Certified correlations of the spin-(1, ½) XYZ comb

Each cell n ∈ ℤ has spins aₙ and bₙ of lengths 1 and ½ (ħ = 1), and

H = Σₙ [−aˣₙaˣₙ₊₁ − 0.25 aʸₙaʸₙ₊₁ − 1.5 (aᶻₙaᶻₙ₊₁ + aˣₙbˣₙ) − 0.375 aʸₙbʸₙ − 2.25 aᶻₙbᶻₙ].

Bound the mean of O = aʸₙbʸₙ, averaged over n, in every ground state, and then other correlations.

Bounds, including those on probabilities, are rounded outwards (lower ones down, upper ones up). Widths and probabilities come from the printed bounds.

The spectrum of O runs from −0.5 to 0.5. A matrix-product state of bond dimension χ = 32 has energy at most U = −2.6916 per cell. A ground state of H is a trial state for H + tΣₙO, so if that operator's energy is at least L(t), then t⟨O⟩ ≥ L(t) − U.

For t = 1, that operator is the sum of the translates of

K = −0.8 aˣ₁aˣ₂ − 0.2 aˣ₂aˣ₃ − 0.5 aʸ₁aʸ₂ + 0.25 aʸ₂aʸ₃ − 1.4 aᶻ₁aᶻ₂ − 0.1 aᶻ₂aᶻ₃ − 0.2 aˣ₁bˣ₁ − 1.3 aˣ₂bˣ₂ + 0.5 aʸ₁bʸ₁ + 0.125 aʸ₂bʸ₂ − 2.25 aᶻ₂bᶻ₂.

The sectors of K begin at −2.824 for even parity under Π(−1)^(s − m) and −2.779 for odd. So ⟨O⟩ ≥ (−2.824 + 2.6916)/1 ≥ −0.133.

For t = −1, take

K = −0.53 aˣ₁aˣ₂ − 0.47 aˣ₂aˣ₃ − 0.15 aʸ₁aʸ₂ − 0.1 aʸ₂aʸ₃ − 0.85 aᶻ₁aᶻ₂ − 0.65 aᶻ₂aᶻ₃ − 0.5 aˣ₁bˣ₁ − aˣ₂bˣ₂ − 0.49 aʸ₁bʸ₁ − 0.885 aʸ₂bʸ₂ − 0.15 aᶻ₁bᶻ₁ − 2.1 aᶻ₂bᶻ₂.

The sectors of K begin at −2.6604 for even parity and −2.659 for odd. So ⟨O⟩ ≤ (−2.661 + 2.6916)/(−1) ≤ −0.030.

Averaged over translations, any state's density matrix on the consecutive sites a₁, b₁, a₂, b₂, a₃, b₃ (written a₁…b₃) has equal marginals on its first and last four spins. Minimizing the energy over all such matrices, at round values of t picked with hindsight from the optimization below, gives:

t | L(t) | ⟨O⟩
−1 | −2.656 | ≤ −0.035
−0.5 | −2.670 | ≤ −0.043
−0.2 | −2.6852 | ≤ −0.032
0.2 | −2.7144 | ≥ −0.114
0.5 | −2.743 | ≥ −0.103
1 | −2.801 | ≥ −0.110

With t optimized for each side, and shown rounded, the interval closes as follows. Each row rests on separate certificates, which are not printed. Widths are fractions of the operator's spectral range.

best cluster tried of each length, by L(0) | L(0) | best t (lower, upper) | ⟨O⟩ | width | time
a₁b₁a₂ | −2.766 | 1.74, −1.259 | −0.205 to −0.0002 | 20% | 0.03 s
a₁…b₂ | −2.765 | 1.73, −1.264 | −0.205 to −0.0002 | 20% | 0.04 s
a₁…a₃ | −2.7013 | 0.572, −0.54 | −0.110 to −0.040 | 7.0% | 0.2 s
a₁…b₃ | −2.6986 | 0.49, −0.48 | −0.102 to −0.044 | 5.8% | 3 s

Without any U, a₁…b₃ allows −0.5 to 0.5; with U = −2.62499 (χ = 1), −0.166 to 0.022; with U = −2.6905 (χ = 2), −0.104 to −0.042.

The same method bounds other means. The last two columns, from the density matrix that gives L(0) and from the trial state, are uncertified.

operator | spectral range | proved on a₁…b₃ | width | at L(0) | trial state
aˣₙaˣₙ₊₁ | 2 | 0.053 to 0.159 | 5.3% | 0.102 | 0.076
aʸₙaʸₙ₊₁ | 2 | −0.098 to −0.037 | 3.1% | −0.069 | −0.059
aᶻₙaᶻₙ₊₁ | 2 | 0.912 to 0.978 | 3.3% | 0.951 | 0.961
aˣₙbˣₙ | 1 | 0.050 to 0.118 | 6.8% | 0.083 | 0.079
aʸₙbʸₙ | 1 | −0.102 to −0.044 | 5.8% | −0.073 | −0.072
aᶻₙbᶻₙ | 1 | 0.470 to 0.494 | 2.4% | 0.484 | 0.488
(aᶻₙ)² | 1 | 0.952 to 0.988 | 3.6% | 0.973 | 0.979
bˣₙaˣₙ₊₁ | 1 | −0.001 to 0.060 | 6.1% | 0.028 | 0.020
bᶻₙaᶻₙ₊₁ | 1 | 0.451 to 0.488 | 3.7% | 0.473 | 0.477

These averages over n have consequences. The term −0.25 aʸₙaʸₙ₊₁ has a positive mean energy, at least 0.0092. The term −0.375 aʸₙbʸₙ has a positive mean energy, at least 0.016. The spin aₙ has z component 0 with mean probability 1.2 to 4.8%. The sign of ⟨bˣₙaˣₙ₊₁⟩ stays open.